Eleven quantum particles joined as a 6-clique with a tail of five: bounds from springs

Eleven distinguishable particles of mass 1, except that numbers 1, 2, 3, 4 and 5 have mass 2, move in the three-dimensional continuum at zero total momentum. They are bonded along 1–2, 1–3, 1–4, 1–5, 1–6, 2–3, 2–4, 2–5, 2–6, 3–4, 3–5, 3–6, 4–5, 4–6, 5–6, 6–7, 7–8, 8–9, 9–10, 10–11, and H = Σpᵢ²/2mᵢ + Σ_bonds v(r), with ħ = 1. Bound the ground-state energy E for v = −1/r and v = r.

Bounds are rounded outwards (lower ones down, upper ones up), and the constants in their formulas in the safe direction. Percentages come from the printed numbers.

If the kinetic energy is at least Σap², with each p conjugate to its bond, then E is at least the sum of the lowest levels e(a) of ap² + v. The naive split divides each particle's 1/2m equally among its bonds. Any springs kr²/2 on the bonds give a split that wastes nothing: if their ground state has ⟨r²⟩ = (3/2)D on a bond, then a = kD²/2 and p = Σₗ⟨rₗ·r⟩pₗ/⟨r²⟩ (optimized Hall–Post). In the tables D, a and e are rounded down in turn, and sums count each bond of a row. For k = 1 the normal modes' z = ω² solve (z − 3)⁴(2z⁶ − 31z⁵ + 172z⁴ − 428z³ + 476z² − 197z + 16) = 0, and are 0.106, 0.679, 1.66, 2.77, 3, 3, 3, 3, 3.65, 6.63, so Σω = ΣD ≈ 15.52.
bonds | naive a | D | a
1–2, 1–3, 1–4, 1–5, 2–3, 2–4, 2–5, 3–4, 3–5, 4–5 | 1/20 + 1/20 = 1/10 | 0.57735 | 0.16666
1–6, 2–6, 3–6, 4–6, 5–6 | 1/20 + 1/12 = 2/15 | 0.67991 | 0.23113
6–7 | 1/12 + 1/4 = 1/3 | 1.15279 | 0.66446
7–8 | 1/4 + 1/4 = 1/2 | 1.26253 | 0.79699
8–9 | 1/4 + 1/4 = 1/2 | 1.27803 | 0.81668
9–10 | 1/4 + 1/4 = 1/2 | 1.29225 | 0.83495
10–11 | 1/4 + 1/2 = 3/4 | 1.35788 | 0.92191

For v = −1/r, scaling gives e(a) = −0.25/a. The best springs obey k ∝ 1/D^(3/2), solved by iteration (0.1 s) and rounded.
bond | naive e | e at k = 1 | tuned k | D | a | e
1–2 (×10) | −2.500 | −1.501 | 1 | 0.5976 | 0.1785 | −1.401
1–6 (×5) | −1.875 | −1.082 | 0.6 | 0.8422 | 0.2127 | −1.176
6–7 | −0.750 | −0.377 | 0.034 | 5.7032 | 0.5529 | −0.453
7–8 | −0.500 | −0.314 | 0.014 | 10.2693 | 0.7382 | −0.339
8–9 | −0.500 | −0.307 | 0.011 | 12.0435 | 0.7977 | −0.314
9–10 | −0.500 | −0.300 | 0.0099 | 12.9855 | 0.8346 | −0.300
10–11 | −0.334 | −0.272 | 0.0076 | 15.4581 | 0.9080 | −0.276
Summing over bonds gives E ≥ −36.959 (naive), −21.990 (k = 1) and −21.572 (tuned k). Parabolas α + 1.92 kr²/2 that touch v lie above it, so envelope theory gives Σα + (3/2)Σω ≤ −28.740 + 13.829 × √1.92, and E ≤ −9.577. A Gaussian with variances sD has ⟨H⟩ ≤ 3.4572/s − 15.905/√s, so E ≤ −18.292 at s = 0.189. Write it as exp(−ρ²/4s). Any function of this hyperradius ρ sees at most −0.46096∇² − 84.915/ρ in 30 dimensions, the operator that reproduces those terms, so E ≤ −18.599.
Thus −21.572 ≤ E ≤ −18.599. Relative to the best upper bound, the three splits fall short by 99%, 18% and 16%, and the envelope misses by 49%. Tuning the springs closes 12% of the gap left at k = 1.

For v = r, scaling gives e(a) ≥ 2.3381 a^(1/3). The best springs obey k ∝ 1/√D, solved by iteration (0.1 s) and rounded.
bond | naive e | e at k = 1 | tuned k | D | a | e
1–2 (×10) | 1.085 | 1.28668 | 1 | 0.58172 | 0.16919 | 1.29316
1–6 (×5) | 1.194 | 1.43487 | 0.91 | 0.70821 | 0.22821 | 1.42881
6–7 | 1.621 | 2.04026 | 0.64 | 1.41690 | 0.64243 | 2.01746
7–8 | 1.855 | 2.16777 | 0.6 | 1.62450 | 0.79170 | 2.16296
8–9 | 1.855 | 2.18548 | 0.59 | 1.66196 | 0.81482 | 2.18382
9–10 | 1.855 | 2.20165 | 0.59 | 1.68329 | 0.83587 | 2.20246
10–11 | 2.124 | 2.27558 | 0.57 | 1.79698 | 0.92030 | 2.27425
Summing over bonds gives E ≥ 26.130 (naive), 30.91189 (k = 1) and 30.91660 (tuned k). Parabolas α + 1.09 kr²/2 that touch v lie above it, so envelope theory gives Σα + (3/2)Σω ≤ 10.949 + 20.879 × √1.09, and E ≤ 32.748. A Gaussian with variances sD has ⟨H⟩ ≤ 5.2197/s + 29.086 √s, so E ≤ 31.006 at s = 0.505. Functions of its hyperradius see at most −0.69596∇² + 5.3548 ρ in 30 dimensions, so E ≤ 30.994.
Thus 30.91660 ≤ E ≤ 30.994. Relative to the best upper bound, the three splits fall short by 16%, 0.26% and 0.25%, and the envelope misses by 5.7%. Tuning the springs closes 6% of the gap left at k = 1.